Stretching zero-point energy of fluoroacetone

Consider the 9 bonds of fluoroacetone (SMILES CC(=O)CF), with the dihedral O–C–C–F near 180°, leaving out all other motion: 1 is C–F (1.377 Å, a = 2.01 Å⁻¹); 2 is C–C (1.529 Å, a = 1.89 Å⁻¹); 3 is C–C (1.509 Å, a = 1.87 Å⁻¹); 4 is C–O (1.209 Å, a = 2.2 Å⁻¹); 5 and 6 are C–H (1.104 Å, a = 1.95 Å⁻¹); 7 and 8 are C–H (1.102 Å, a = 1.93 Å⁻¹); 9 is C–H (1.098 Å, a = 1.91 Å⁻¹). With Δrᵢ a bond's extension and aᵢ its Morse parameter, let xᵢ = aᵢΔrᵢ ∈ ℝ, pᵢ = −i∂/∂xᵢ and yᵢ = 1 − exp(−xᵢ). Wilson's kinetic matrix and B3LYP/def2-SVP force constants, rounded and without couplings under 0.4%, give symmetric matrices g and f. In cm⁻¹, H = p·gp + y·fy, with

p·gp = 9.26p₁² + 10p₂² + 9.82p₃² + 11.9p₄² + 68.9(p₅² + p₆²) + 67.5(p₇² + p₈²) + 66.1p₉² − 4.1p₁p₂ − 3.7(p₁p₅ + p₁p₆) − 4.5p₂p₃ − 5.6p₂p₄ − 3.3(p₂p₅ + p₂p₆ + p₅p₆) − 6.5p₃p₄ − 3.5(p₃p₇ + p₃p₈) − 3.4p₃p₉ − 2.9p₇p₈ − 3.6(p₇p₉ + p₈p₉),
y·fy = 36900y₁² + 28900y₂² + 31300y₃² + 71800y₄² + 34400(y₅² + y₆²) + 35700(y₇² + y₈²) + 37700y₉² + 3700y₁y₂ + 1100y₁y₃ + 1400y₁y₄ + 2700(y₁y₅ + y₁y₆) + 3200y₂y₃ + 9100(y₂y₄ + y₃y₄) + 660(y₂y₅ + y₂y₆) + 850(y₃y₇ + y₃y₈) + 370y₃y₉ + 500y₅y₆ + 350y₇y₈.

Bound its lowest eigenvalue E. All claims are about this model, not about experiment.

Bounds, including any figure marked "at least", are rounded outwards (lower ones down, upper ones up); within lower bounds, ε and d·η/2 are rounded up, and the bonds' energies down. The percentages below come from the printed numbers.

Uncoupled, each bond would be a Morse oscillator with energy √(gᵢᵢfᵢᵢ) − gᵢᵢ/4, in all 582.231 + 535.087 + 551.951 + 921.373 + 2·1522.307 + 2·1535.462 + 1562.072 = 10268.252. Since |2gᵢⱼpᵢpⱼ| ≤ ε(gᵢᵢpᵢ² + gⱼⱼpⱼ²) for ε = |gᵢⱼ|/√(gᵢᵢgⱼⱼ), and likewise for f, paying for the cross terms leaves the shares (0.638, 0.175, 0.268, 0.442, 0.839, 0.839, 0.883, 0.883, 0.879) of the gᵢᵢ and (0.836, 0.767, 0.801, 0.79, 0.943, 0.943, 0.982, 0.982, 0.994) of the fᵢᵢ. So E ≥ 425.42 + 196.51 + 256.21 + 544.89 + 2·1354.93 + 2·1430.61 + 1461.04 = 8455.15, and with one quantum in bond 2 the next level is at least 8845.56.

Completing a square with any vector field F(x) gives p·gp ≥ div F − F·g⁻¹F. Take F = N(y − η) for a matrix N with diagonal d, so that div F = Σdᵢ(1 − yᵢ), and put η = f⁻¹d/2. What remains is a quadratic form, and

E ≥ tr N − d·η/2 whenever f − Nᵀg⁻¹N ⪰ 0.

For N = diag(470, 283.7, 301.8, 667.6, 1454.8, 1454.8, 1472.1, 1472.1, 1488.4) that matrix has the pivots 11200, 18100, 19200, 21400, 2660, 1830, 2860, 2320, 6.88, and E ≥ 9065.3 − 78.50. The choice N = √(gf) makes the matrix vanish. Its trace is half the sum of the harmonic frequencies 837.2, 1106.6, 1230.1, 1845.8, 3046.2, 3049.4, 3104.4, 3130.1, 3189.2, which before their rounding is at least 10269.45. It has d = (575.24, 506.69, 524.98, 904.61, 1538.29, 1538.29, 1551.68, 1551.68, 1578.00) and η = (0.00566, 0.00669, 0.00645, 0.00541, 0.0219, 0.0219, 0.0215, 0.0215, 0.0209), whose unrounded values give d·η/2 ≤ 91.10.

From above, take the product of exp(−bᵢ(1 − mᵢ)xᵢ + bᵢyᵢ), with b = (63.13, 53.76, 56.46, 77.68, 22.34, 22.34, 23, 23, 23.88) and means ⟨y⟩ = m = (0.00575, 0.00719, 0.00688, 0.00549, 0.0219, 0.0219, 0.0216, 0.0216, 0.0209). Its energy is 5089.67 (kinetic) + 5089.95 (variances) + 91.84 (m·fm). Ritz's method multiplies it by polynomials in y. Each distance below is to the best opposite bound, 10178.35 or 10178.73, relative to the anharmonic correction 91.10.

method | bound | distance | time
N diagonal | ≥ 8986.80 | 1310% | 50 ms
N on bonds that meet (39 entries) | ≥ 10174.5 | 4.6% | 60 ms
N full (81 entries) | ≥ 10178.35 | 0.42% | 50 ms
degree 0 (1 function) | ≤ 10271.5 | 102% | 70 ms
degree 2 (55 functions) | ≤ 10185.8 | 8.2% | 90 ms
degree 4 (715 functions) | ≤ 10179.28 | 1.0% | 200 ms
degree 6 (5005 functions) | ≤ 10178.73 | 0.42% | 600 ms

Temple's inequality cannot start, since 8845.56 is 1330 below the trial energy. So 10178.35 ≤ E ≤ 10178.73 for fluoroacetone, and the uncoupled value is too high by at least 89.

Forcing some entries of N to zero, and maximizing its trace again, shows what the 5 kinds of pair with the largest |NᵢⱼNⱼᵢ| are worth; the loss is the fall in the lower bound. Couplings are relative to the geometric mean of the diagonal, and the correlation of the y's is the Ritz state's.

pairs | bonds | in g | in f | correlation | loss
(3,4) | C–C, C–O | −0.301 | 0.096 | −0.195 | 160
(2,3) | C–C, C–C | −0.227 | 0.053 | −0.154 | 120
(2,4) | C–C, C–O | −0.257 | 0.100 | −0.176 | 120
(1,2) | C–F, C–C | −0.213 | 0.057 | −0.139 | 85
(3,9) | C–C, C–H | −0.067 | 0.005 | −0.033 | 33

For other masses, recalculate the full N, and the Ritz value at degree 6 with b and m adapted to the new g. A deuteron on bond 5 makes g₅₅ = 37.12 and 9774.29 ≤ E ≤ 9774.67. A deuteron on bond 7 makes g₇₇ = 36.37 and 9772.00 ≤ E ≤ 9772.38. A deuteron on bond 9 makes g₉₉ = 35.61 and 9764.84 ≤ E ≤ 9765.22. In this model deuterium therefore prefers bond 9 (C–H), by at least 6.7 cm⁻¹.

Gaps and ratios use the printed bounds unless stated. Intermediate decimals and uncertified values are each rounded from full precision. The final lower bound is that of the full N, kept to eight decimals.